A ground-state mean from energy bounds: a compass model on a graph of six sites and six bonds

Each site has a spin ½ with Pauli matrices X, Y, Z, and a string is a product of these. Enclose ⟨O⟩ in any ground state, for
  (a) H = −X₁X₂ − Y₂Y₃ − Z₂Z₄ − X₂X₅ − Z₂Z₆ − Y₅Y₆
    O = Y₅Y₆
  (b) H = 2Z₁Z₂ + 2X₂X₃ + 2X₂X₄ + Y₂Y₅ + Z₂Z₆ + 2X₅X₆
    O = −Z₁Z₂
  (c) H = X₁X₂ + Y₂Y₃ + Z₂Z₄ + Z₂Z₅ + X₂X₆ + Y₅Y₆
    O = −Y₂Y₃ − Y₅Y₆

Bounds are rounded outwards (lower ones down, upper ones up). Percentages come from the rounded numbers as printed.

(a) For an upper bound, take these blocks side by side (unnormalized, with Z = 1 on ↑):
  (2 − i)|↑↑⟩ − 5|↑↓⟩ + (−2 + i)|↓↑⟩ + 5|↓↓⟩ on sites 1 and 2, with ⟨X₂⟩ = ⟨Z₂⟩ = −2/3, ⟨Y₂⟩ = −1/3, ⟨X₁X₂⟩ = 2/3
  |↑⟩ − i|↓⟩ on site 3, with ⟨Y₃⟩ = −1
  |↓⟩ on site 4, with ⟨Z₄⟩ = −1
  |↑↑⟩ + 3|↑↓⟩ + |↓↑⟩ − 3|↓↓⟩ on sites 5 and 6, with ⟨X₅⟩ = ⟨Z₆⟩ = −4/5, ⟨Y₅Y₆⟩ = 3/5
A term's mean is the product of its parts' means in the blocks. This gives ⟨H⟩ = −2/3 − (−1/3)·(−1) − (−2/3)·(−1) − (−2/3)·(−4/5) − (−2/3)·(−4/5) − 3/5 = −10/3 ≤ −3.3333.

If K = H + λO has ⟨K⟩ ≥ L in every state, then in a ground state λ⟨O⟩ is at least L minus the trial energy.

For λ = 1, K = −X₁X₂ − Y₂Y₃ − Z₂Z₄ − X₂X₅ − Z₂Z₆. On any set of mutually anticommuting strings P, Σ⟨P⟩² ≤ 1, because the operator Σ⟨P⟩P has the mean Σ⟨P⟩² and squares to that same number. These inequalities can be added with weights. The weighted sets
  1 × {X₁X₂, Y₂Y₃, Z₂Z₄}
  1 × {Y₂Y₃, X₂X₅, Z₂Z₆}
add up to ⟨X₁X₂⟩² + 2⟨Y₂Y₃⟩² + ⟨Z₂Z₄⟩² + ⟨X₂X₅⟩² + ⟨Z₂Z₆⟩² ≤ 2. By Cauchy–Schwarz, with each squared coupling divided by its coefficient in that sum,
  ⟨K⟩² ≤ 2·(1 + 1/2 + 1 + 1 + 1) = 9,
so ⟨O⟩ ≥ (−√9 + 10/3) ≥ 0.333.

For λ = −3/2, K = −X₁X₂ − Y₂Y₃ − Z₂Z₄ − X₂X₅ − Z₂Z₆ − (5/2)Y₅Y₆. The weighted sets
  3 × {X₁X₂, Y₂Y₃, Z₂Z₄}
  5 × {X₂X₅, Z₂Z₆, Y₅Y₆}
add up to 3⟨X₁X₂⟩² + 3⟨Y₂Y₃⟩² + 3⟨Z₂Z₄⟩² + 5⟨X₂X₅⟩² + 5⟨Z₂Z₆⟩² + 5⟨Y₅Y₆⟩² ≤ 8. By Cauchy–Schwarz,
  ⟨K⟩² ≤ 8·(1/3 + 1/3 + 1/3 + 1/5 + 1/5 + (25/4)/5) = 106/5,
so ⟨O⟩ ≤ (√(106/5) − 10/3)/(3/2) ≤ 0.848.

Hence 0.333 ≤ ⟨O⟩ ≤ 0.848, which is 26% of [−1, 1]. Numerically (uncertified) ⟨O⟩ ≈ 0.635.

(b) For an upper bound, start from the uniform mixture with X₂X₃ = X₂X₄ = X₅X₆ = −1. With c = cos θ and s = sin θ, U = exp(iθG/2) has U†PU = cP + i·sPG if P anticommutes with G. Apply U in turn for
  G = Z₁Y₂X₄, c₁ = 15/17, s₁ = 8/17
  G = Z₂X₅Y₆, c₂ = 40/41, s₂ = 9/41
  G = Y₂Z₅X₆, c₃ = 40/41, s₃ = −9/41
Only products of the fixed strings have nonzero means in the starting state, so ⟨Z₁Z₂⟩ = −s₁c₃ = −320/697, ⟨X₂X₃⟩ = ⟨X₂X₄⟩ = −c₁c₂c₃ = −24000/28577, ⟨Y₂Y₅⟩ = c₂s₃ = −360/1681, ⟨Z₂Z₆⟩ = −s₂ = −9/41, ⟨X₅X₆⟩ = −c₂c₃ = −1600/1681. This gives ⟨H⟩ = 2·(−320/697) + 2·(−24000/28577) + 2·(−24000/28577) − 360/1681 − 9/41 + 2·(−1600/1681) ≤ −6.6148.

For λ = 3/2, K = (1/2)Z₁Z₂ + 2X₂X₃ + 2X₂X₄ + Y₂Y₅ + Z₂Z₆ + 2X₅X₆. The weighted sets
  1 × {Z₁Z₂, X₂X₄, Y₂Y₅}
  1 × {X₂X₃, Y₂Y₅, Z₂Z₆}
  1 × {Y₂Y₅, Z₂Z₆, X₅X₆}
add up to ⟨Z₁Z₂⟩² + ⟨X₂X₃⟩² + ⟨X₂X₄⟩² + 3⟨Y₂Y₅⟩² + 2⟨Z₂Z₆⟩² + ⟨X₅X₆⟩² ≤ 3. By Cauchy–Schwarz,
  ⟨K⟩² ≤ 3·((1/4)/1 + 4 + 4 + 1/3 + 1/2 + 4) = 157/4,
so ⟨O⟩ ≥ (−√(157/4) + 6.6148)/(3/2) ≥ 0.233.

For λ = −3/2, K = (7/2)Z₁Z₂ + 2X₂X₃ + 2X₂X₄ + Y₂Y₅ + Z₂Z₆ + 2X₅X₆. The weighted sets
  5 × {Z₁Z₂, X₂X₃, Y₂Y₅}
  5 × {Z₁Z₂, X₂X₄, Y₂Y₅}
  4 × {Y₂Y₅, Z₂Z₆, X₅X₆}
add up to 10⟨Z₁Z₂⟩² + 5⟨X₂X₃⟩² + 5⟨X₂X₄⟩² + 14⟨Y₂Y₅⟩² + 4⟨Z₂Z₆⟩² + 4⟨X₅X₆⟩² ≤ 14. By Cauchy–Schwarz,
  ⟨K⟩² ≤ 14·((49/4)/10 + 4/5 + 4/5 + 1/14 + 1/4 + 4/4) = 1161/20,
so ⟨O⟩ ≤ (√(1161/20) − 6.6148)/(3/2) ≤ 0.670.

Hence 0.233 ≤ ⟨O⟩ ≤ 0.670, which is 22% of [−1, 1]. Numerically ⟨O⟩ ≈ 0.464.

(c) For an upper bound, take these blocks side by side:
  5|↑↑⟩ + (−2 + i)|↑↓⟩ + 5|↓↑⟩ + (−2 + i)|↓↓⟩ on sites 1 and 2, with ⟨X₂⟩ = ⟨X₁X₂⟩ = −2/3, ⟨Y₂⟩ = 1/3, ⟨Z₂⟩ = 2/3
  |↑⟩ − i|↓⟩ on site 3, with ⟨Y₃⟩ = −1
  |↓⟩ on site 4, with ⟨Z₄⟩ = −1
  |↑↑⟩ − |↑↓⟩ + 3|↓↑⟩ + 3|↓↓⟩ on sites 5 and 6, with ⟨Z₅⟩ = −4/5, ⟨X₆⟩ = 4/5, ⟨Y₅Y₆⟩ = −3/5
This gives ⟨H⟩ = −2/3 + (1/3)·(−1) + (2/3)·(−1) + (2/3)·(−4/5) + (−2/3)·(4/5) − 3/5 = −10/3 ≤ −3.3333.

For λ = 1/2, K = X₁X₂ + (1/2)Y₂Y₃ + Z₂Z₄ + Z₂Z₅ + X₂X₆ + (1/2)Y₅Y₆. The weighted sets
  1 × {X₁X₂, Y₂Y₃, Z₂Z₄}
  1 × {Z₂Z₅, X₂X₆, Y₅Y₆}
add up to ⟨X₁X₂⟩² + ⟨Y₂Y₃⟩² + ⟨Z₂Z₄⟩² + ⟨Z₂Z₅⟩² + ⟨X₂X₆⟩² + ⟨Y₅Y₆⟩² ≤ 2. By Cauchy–Schwarz,
  ⟨K⟩² ≤ 2·(1 + (1/4)/1 + 1 + 1 + 1 + (1/4)/1) = 9,
so ⟨O⟩ ≥ (−√9 + 10/3)/(1/2) ≥ 0.666.

For λ = −1, K = X₁X₂ + 2Y₂Y₃ + Z₂Z₄ + Z₂Z₅ + X₂X₆ + 2Y₅Y₆. The weighted sets
  1 × {X₁X₂, Y₂Y₃, Z₂Z₄}
  1 × {Z₂Z₅, X₂X₆, Y₅Y₆}
add up to ⟨X₁X₂⟩² + ⟨Y₂Y₃⟩² + ⟨Z₂Z₄⟩² + ⟨Z₂Z₅⟩² + ⟨X₂X₆⟩² + ⟨Y₅Y₆⟩² ≤ 2. By Cauchy–Schwarz,
  ⟨K⟩² ≤ 2·(1 + 4 + 1 + 1 + 1 + 4) = 24,
so ⟨O⟩ ≤ (√24 − 10/3) ≤ 1.566.

Hence 0.666 ≤ ⟨O⟩ ≤ 1.566, which is 23% of [−2, 2]. Numerically ⟨O⟩ ≈ 1.045.